A wire network of nine cells at flux 1/3 per square

· 1 · · ·
2 2 3 4 ·
5 6 7 7 7
8 6 · 9 9

Equal digits mark the unit squares of one cell, and thin wires follow the cells' outlines. With f = 1/3 flux quanta per square, bound the lowest eigenvalue λ of (−i d/ds − a)², where a is the vector potential along a wire and junctions are Kirchhoff. In a superconductor, λ sets the Little–Parks shift of Tc.

Bounds are rounded outwards (lower ones down, upper ones up). Percentages come from the printed bounds.

From the picture's lower left corner, the junctions are at A(1, 3), B(2, 3), C(3, 3), D(0, 2), E(1, 2), F(2, 2), G(3, 2), H(4, 2), I(0, 1), J(1, 1), K(2, 1), L(3, 1), M(5, 1), N(1, 0). A ring of length P whose flux is δ from an integer costs at least (2πδ/P)². Share out each wire's kinetic energy among rings:

cells enclosed | wires | P | flux | level | share | share×level ≥
1 | AB AB′ | 4 | 1/3 | π²/36 | 1/4 | 0.0685
2 | AB AD BF DE EF | 6 | 2/3 | π²/81 | 1/4 | 0.0304
3 | BC BF CG FG | 4 | 1/3 | π²/36 | 1/4 | 0.0685
4 | CG CH GH | 4 | 1/3 | π²/36 | 1/4 | 0.0685
5 | DE DI EJ IJ | 4 | 1/3 | π²/36 | 1/4 | 0.0685
6 | EF EJ FK JN KN | 6 | 2/3 | π²/81 | 1/4 | 0.0304
8 | IJ IN JN | 4 | 1/3 | π²/36 | 1/4 | 0.0685
9 | LM LM′ | 6 | 2/3 | π²/81 | 1/4 | 0.0304
4, 7 | CG CH FG FK HM KL LM | 10 | 4/3 | π²/225 | 1/4 | 0.0109
6, 7 | EF EJ FG GH HM JN KL KN LM | 12 | 5/3 | π²/324 | 1/4 | 0.0076
7, 9 | FG FK GH HM KL LM′ | 10 | 5/3 | π²/225 | 1/4 | 0.0109
1, 2, 5 | AB′ AD BF DI EF EJ IJ | 10 | 4/3 | π²/225 | 1/4 | 0.0109
3, 4, 7 | BC BF CH FK HM KL LM | 10 | 5/3 | π²/225 | 1/4 | 0.0109

No wire's shares may exceed 1 in all, and each wire collects share×level from every ring through it. The phase θ is for later.

wire | cells beside it | ℓ | θ = 2πf∫x dy | share used | cost per probability
AB | 1, 2 | 1 | 0 | 1/2 | 0.0685 + 0.0304 = 0.0989
AB′ | 1 | 3 | −2π/3 | 1/2 | 0.0685 + 0.0109 = 0.0794
AD | 2 | 2 | 0 | 1/2 | 0.0304 + 0.0109 = 0.0413
BC | 3 | 1 | 0 | 1/2 | 0.0685 + 0.0109 = 0.0794
BF | 2, 3 | 1 | −4π/3 | 1 | 0.0304 + 0.0685 + 0.0109 + 0.0109 = 0.1207
CG | 3, 4 | 1 | −2π | 3/4 | 0.0685 + 0.0685 + 0.0109 = 0.1479
CH | 4 | 2 | −8π/3 | 3/4 | 0.0685 + 0.0109 + 0.0109 = 0.0903
DE | 2, 5 | 1 | 0 | 1/2 | 0.0304 + 0.0685 = 0.0989
DI | 5 | 1 | 0 | 1/2 | 0.0685 + 0.0109 = 0.0794
EF | 2, 6 | 1 | 0 | 1 | 0.0304 + 0.0304 + 0.0076 + 0.0109 = 0.0793
EJ | 5, 6 | 1 | −2π/3 | 1 | 0.0685 + 0.0304 + 0.0076 + 0.0109 = 0.1174
FG | 3, 7 | 1 | 0 | 1 | 0.0685 + 0.0109 + 0.0076 + 0.0109 = 0.0979
FK | 6, 7 | 1 | −4π/3 | 1 | 0.0304 + 0.0109 + 0.0109 + 0.0109 = 0.0631
GH | 4, 7 | 1 | 0 | 3/4 | 0.0685 + 0.0076 + 0.0109 = 0.0870
HM | 7 | 2 | −10π/3 | 1 | 0.0109 + 0.0076 + 0.0109 + 0.0109 = 0.0403
IJ | 5, 8 | 1 | 0 | 3/4 | 0.0685 + 0.0685 + 0.0109 = 0.1479
IN | 8 | 2 | 0 | 1/4 | 0.0685
JN | 6, 8 | 1 | −2π/3 | 3/4 | 0.0304 + 0.0685 + 0.0076 = 0.1065
KL | 7 | 1 | 0 | 1 | 0.0109 + 0.0076 + 0.0109 + 0.0109 = 0.0403
KN | 6 | 2 | −4π/3 | 1/2 | 0.0304 + 0.0076 = 0.0380
LM | 7, 9 | 2 | 0 | 1 | 0.0304 + 0.0109 + 0.0076 + 0.0109 = 0.0598
LM′ | 9 | 4 | 4π/3 | 1/2 | 0.0304 + 0.0109 = 0.0413

The cheapest wire bounds the whole, so λ ≥ 0.0380, set by KN. From above, London's trial state has constant modulus. If its phase winds (0, 1, 0, 0, 0, 1, 1, 0, 1) times around the cells, its loop currents 2πj obey Kirchhoff's equations, with lengths as resistances and winding − flux as the source:

4j₁ − j₂ = −1/3
−j₁ + 6j₂ − j₃ − j₅ − j₆ = 1 − 2/3
−j₂ + 4j₃ − j₄ − j₇ = −1/3
−j₃ + 4j₄ − j₇ = −1/3
−j₂ + 4j₅ − j₆ − j₈ = −1/3
−j₂ − j₅ + 6j₆ − j₇ − j₈ = 1 − 2/3
−j₃ − j₄ − j₆ + 8j₇ − 2j₉ = 1 − 1
−j₅ − j₆ + 4j₈ = −1/3
−2j₇ + 6j₉ = 1 − 2/3

Thus j ≈ (−0.08088, 0.00982, −0.11284, −0.11481, −0.10155, 0.02084, −0.01305, −0.10351, 0.05121), and Σj×(right side) ≈ 0.1985. Times 4π², over the total length 33, this gives λ ≤ 0.2375. The windings (0, 1, 0, 1, 0, 1, 1, 0, 1) give the next-lowest value, 0.3047.

Solving on each wire gives an exact count. The levels below k² number Σ⌊kℓ/π⌋ plus the negative pivots of the Hermitian matrix with diagonal Σ cot kℓ and off-diagonals −Σexp(iθ)/sin kℓ.

Here every kℓ is below π, so only the pivots count.

k | pivots, A to N | count
0.4055 | 3.65, 6.03, 4.54, 4.95, 5.69, 6.84, 4.77, 2.82, 3.93, 4.28, 4.39, 1.77, 0.194, 0.012 | 0
0.4056 | 3.65, 6.02, 4.54, 4.94, 5.69, 6.84, 4.77, 2.82, 3.93, 4.28, 4.39, 1.76, 0.193, −0.0091 | 1

The count gives 0.164430 ≤ λ ≤ 0.164512. The rings reach 23% of that upper bound, and London's exceeds it by 44%.

The three methods at this and other fields:

flux f | rings' bound, best shares | λ | London's bound | windings
1/12 | 0.0396 | 0.0824 to 0.0825 | 0.0875 | (0, 0, 0, 0, 0, 0, 0, 0, 0)
1/6 | 0.0706 | 0.135 to 0.136 | 0.170 | (0, 1, 0, 0, 0, 0, 1, 0, 0)
1/4 | 0.0649 | 0.201 to 0.202 | 0.224 | (0, 1, 0, 0, 0, 1, 1, 0, 0)
1/3 | 0.0403 | 0.164430 to 0.164512 | 0.238 | (0, 1, 0, 0, 0, 1, 1, 0, 1)
5/12 | 0.0419 | 0.109 to 0.110 | 0.321 | (0, 1, 0, 1, 0, 1, 1, 1, 1)
1/2 | 0.0519 | 0.0971 to 0.0972 | 0.361 | (0, 1, 1, 0, 1, 1, 1, 0, 1)